Weighted clusters for the spin-1/2 Heisenberg model on a modulated diamond lattice, J = (0.5, 1, 0.2, 1)

Spins 1/2 sit on an infinite diamond lattice with a periodic pattern of couplings. Its 3D cell has eight sites (A1 to A4, B1 to B4), and B1(0,1,0) is B1 shifted by (0,1,0) cells. Each cell's 16 bonds form four symmetry classes:
class 1, J₁ = 0.5: A1–A2, A3–A4 (making dimers)
class 2, J₂ = 1: A1–B1, A1–B1(0,1,0), A2–B2, A2–B2(0,1,0), A3–B3, A3–B3(0,−1,0), A4–B4(0,0,−1), A4–B4(0,−1,−1) (making chains)
class 3, J₃ = 0.2: B1–B3, B1–B3(1,0,0), B2–B4, B2–B4(1,0,0) (making chains)
class 4, J₄ = 1: A1–A2(1,0,0), A3–A4(1,0,0) (making dimers)
H = Σ J Sᵢ·Sⱼ counts each bond once, with ħ = 1. Bound the ground-state energy per site, e.

Bounds are rounded outwards (lower ones down, upper ones up). Unless stated otherwise, gaps and percentages come from the printed numbers.

Let c₁, c₂, c₃, c₄ be the means of ⟨S·S⟩ over each class. Then e = 0.125 c₁ + c₂ + 0.1 c₃ + 0.25 c₄. Adding angular momenta shows 2c₂ ≥ −1 on a two-arm star (A1, B1, B1(0,1,0)), c₁ + 2c₂ ≥ −5/4 on a three-arm star (A1, A2, B1, B1(0,1,0)), 2c₂ + c₄ ≥ −5/4 on a three-arm star (A1, B1, A2(1,0,0), B1(0,1,0)) and 2c₂ + c₃ ≥ −5/4 on a three-arm star (B1, A1, B3, A1(0,−1,0)). Multiplying by 0.025, 0.125, 0.25 and 0.1 and summing gives e ≥ −0.6188.

Any state bounds e from above. These repeat a unit along the given cell vectors, perhaps with commuting or disjoint gates on top, so that interval arithmetic can evaluate them on the infinite lattice.
optimized unit | repeated by | e ≤
eight unentangled spins | (1,0,0) (0,1,0) (0,0,1) | −0.3687
eight spins with 16 commuting gates exp(−iθSᶻSᶻ), one a bond, in local axes | (1,0,0) (0,1,0) (0,0,1) | −0.4973
two 12-site clusters | (1,0,0) (0,3,0) (0,0,1) | −0.4892
two 12-site clusters joined by five 4-site gates | (1,1,0) (1,−2,0) (0,0,1) | −0.5072

For Anderson's cluster bound, spread one cell's total couplings, 1 for c₁, 8 for c₂, 0.8 for c₃ and 2 for c₄, over the matching terms in a cluster, to make an operator W. Averaged over its symmetry copies, ⟨W⟩ = 8e in the ground state, so e ≥ λ/8 for its lowest eigenvalue λ. The weights can be tuned, and other terms added with weights that cancel over equivalent places, since neither changes that average. These are five of 38 clusters tried with tuned weights, each the best trade-off of bound and simplicity in its size range, except IV, picked as a weaker contrast:
I, a class-2 bond with its six neighbours: A1, B1, A1(0,−1,0), A2, A2(1,0,0), B1(0,1,0), B3, B3(1,0,0)
II, A1 with its four neighbours and five further sites: A1, A2, A2(1,0,0), A1(−1,0,0), B1, B1(0,1,0), A1(0,1,0), A1(0,−1,0), B3, B3(0,1,0)
III, A1 with its four neighbours and eight further sites: A1, A2, A2(1,0,0), A1(−1,0,0), B1, B1(0,1,0), A1(0,1,0), A1(0,−1,0), B2(1,0,0), B2(1,1,0), B3, B3(0,1,0), A1(1,0,0)
IV, a hexagon with six of its twelve neighbours and one further site: A1, B1, A1(0,−1,0), A2(1,−1,0), B2(1,0,0), A2(1,0,0), A1(1,−1,0), A1(1,0,0), A2(0,−1,0), A2, B3(1,0,0), B1(1,0,0), B4(1,0,0)
V, a class-1 bond with its six neighbours and eight further sites: A1, A2, A1(−1,0,0), A2(1,0,0), B1, B2, B1(0,1,0), B2(0,1,0), B1(−1,0,0), B2(1,0,0), B1(−1,1,0), B2(1,1,0), B3, B3(0,1,0), B4(1,0,0), B4(1,1,0)

The table has certified lower bounds on e, with the number of free weights in brackets. The gap is from a row's best bound to the best trial state's energy, relative to that energy's magnitude, 0.5072.
cluster | sites | bonds by class | equal weights | tuned weights | added pair terms | added four-site terms | gap | seconds
I | 8 | 1+3+2+1 | −0.6149 | −0.5801 (3) | −0.5763 (9) | −0.5761 (21) | 14% | 0.2
II | 10 | 1+4+2+2 | −0.6539 | −0.5711 (2) | −0.5613 (5) | −0.5612 (6) | 11% | 0.3
III | 13 | 2+6+2+2 | −0.6256 | −0.5556 (4) | −0.5465 (14) | not run | 7.7% | 2
IV | 13 | 4+6+3+2 | −0.6185 | −0.6130 (5) | −0.6122 (20) | not run | 21% | 2
V | 16 | 1+8+8+2 | −0.5788 | −0.5755 (2) | −0.5736 (6) | not run | 13% | 18
On III, tuned weights close 59% of the gap from −0.6256 and added pair terms 7.7%. The 10 sites of II beat the 13 of IV by 0.051.

Number the sites of III from 1 to 13. Each row's terms share its weight evenly.
for | terms | equal weight | mean in a ground state of that W | tuned weight
c₁ | 1–2 | 0.5 | −0.118 | 0.64
c₁ | 3–13 | 0.5 | −0.223 | 0.36
c₂ | 1–5, 1–6 | 8/3 | −0.344 | 4.88
c₂ | 3–9, 3–10 | 8/3 | −0.463 | 1.68
c₂ | 5–8, 6–7 | 8/3 | −0.588 | 1.44
c₃ | 5–11, 6–12 | 0.8 | −0.195 | 0.8
c₄ | 1–3 | 1 | −0.230 | 1.95
c₄ | 2–4 | 1 | −0.729 | 0.05
Equal weights let c₂ be −0.588 on 5–8 but −0.344 on the equivalent 1–5. Tuning gives these two terms the weights 0.72 and 2.4, and both means become −0.425 in a mixture of the tuned W's lowest states. For total Sᶻ = 1/2, 3/2, 5/2, 7/2, 9/2, W's lowest levels are −4.4445, −4.4445, −4.4445, −4.2477, −3.3003, and no other sector goes below the least of them. With these rounded weights, interval Cholesky factorization proves W ≥ −4.4445, so e ≥ −0.5556.

That optimum still tells apart operators that the lattice makes equivalent. Added terms equalize the sets (a), (b) and (c) in turn, each the best of up to four tried, using five of the ten further free weights.
set | added terms | mean just before its turn | weight
(a) | S·S on 1–11, 1–12 | 0.170 | −0.733
(a) | S·S on 7–12, 8–11 | 0.237 | 0.733
(b) | S·S on 1–4 | 0.134 | −0.323
(b) | S·S on 1–13 | 0.152 | −0.056
(b) | S·S on 2–3 | 0.207 | 0.379
(c) | S·S on 5–6 | 0.219 | −0.536
(c) | S·S on 9–10 | 0.250 | 0.525
(c) | S·S on 11–12 | 0.245 | 0.011
The eight earlier weights are now 0.665, 0.335, 4.849, 1.606, 1.545, 0.8, 2.009, −0.009. With this rounding, W ≥ −4.3731, so e ≥ −0.5467, a gain of 0.0089. With unrounded weights, the three steps bring 57%, 25% and 18% of the gain. The table's −0.5465 comes from a separate certificate, with all 14 free weights tuned to seven decimals.

The best lower bound is the table's entry for III with added pair terms, whose certificate isn't printed. So −0.5465 ≤ e ≤ −0.5072, which is 0.1385 to 0.1778 below the unentangled state's −0.3687. Quantum Monte Carlo on 2048 sites at temperature 1/40 gives an uncertified −0.5154 ± 0.0001, 79% of the way from the lower bound to the upper.
uncertified mean | optimum of cluster III | best trial state | difference × coefficient in e
c₁ | −0.2446 | −0.1381 | 0.0133
c₂ | −0.4194 | −0.3969 | 0.0225
c₃ | −0.2462 | −0.1501 | 0.0096
c₄ | −0.2873 | −0.3121 | −0.0062
The last column adds up to 0.0392, which differs from cluster III's gap of 0.0393 owing to rounding.

Retuning cluster III, without added terms, at other values of J₃ gives these bounds, beside its uncertified means:
J₃ | e ≥ | c₁ | c₂ | c₃ | c₄
−0.4 | −0.5754 | −0.24 | −0.43 | 0.21 | −0.30
−0.2 | −0.5548 | −0.23 | −0.43 | 0.20 | −0.29
0 | −0.5363 | −0.22 | −0.44 | 0.00 | −0.27
0.4 | −0.5881 | −0.25 | −0.40 | −0.37 | −0.33
0.6 | −0.6295 | −0.27 | −0.37 | −0.45 | −0.36
1 | −0.7306 | −0.27 | −0.31 | −0.55 | −0.44
Used as a trial state at another J₃, the original ground state has energy e + (0.5 c₃)(J₃ − 0.2), which can't be below that row's bound. Since e ≤ −0.5072, J₃ = 1 gives c₃ ≥ (−0.7306 + 0.5072)/0.4 ≥ −0.559 and J₃ = −0.4 gives c₃ ≤ (−0.5754 + 0.5072)/(−0.3) ≤ 0.228.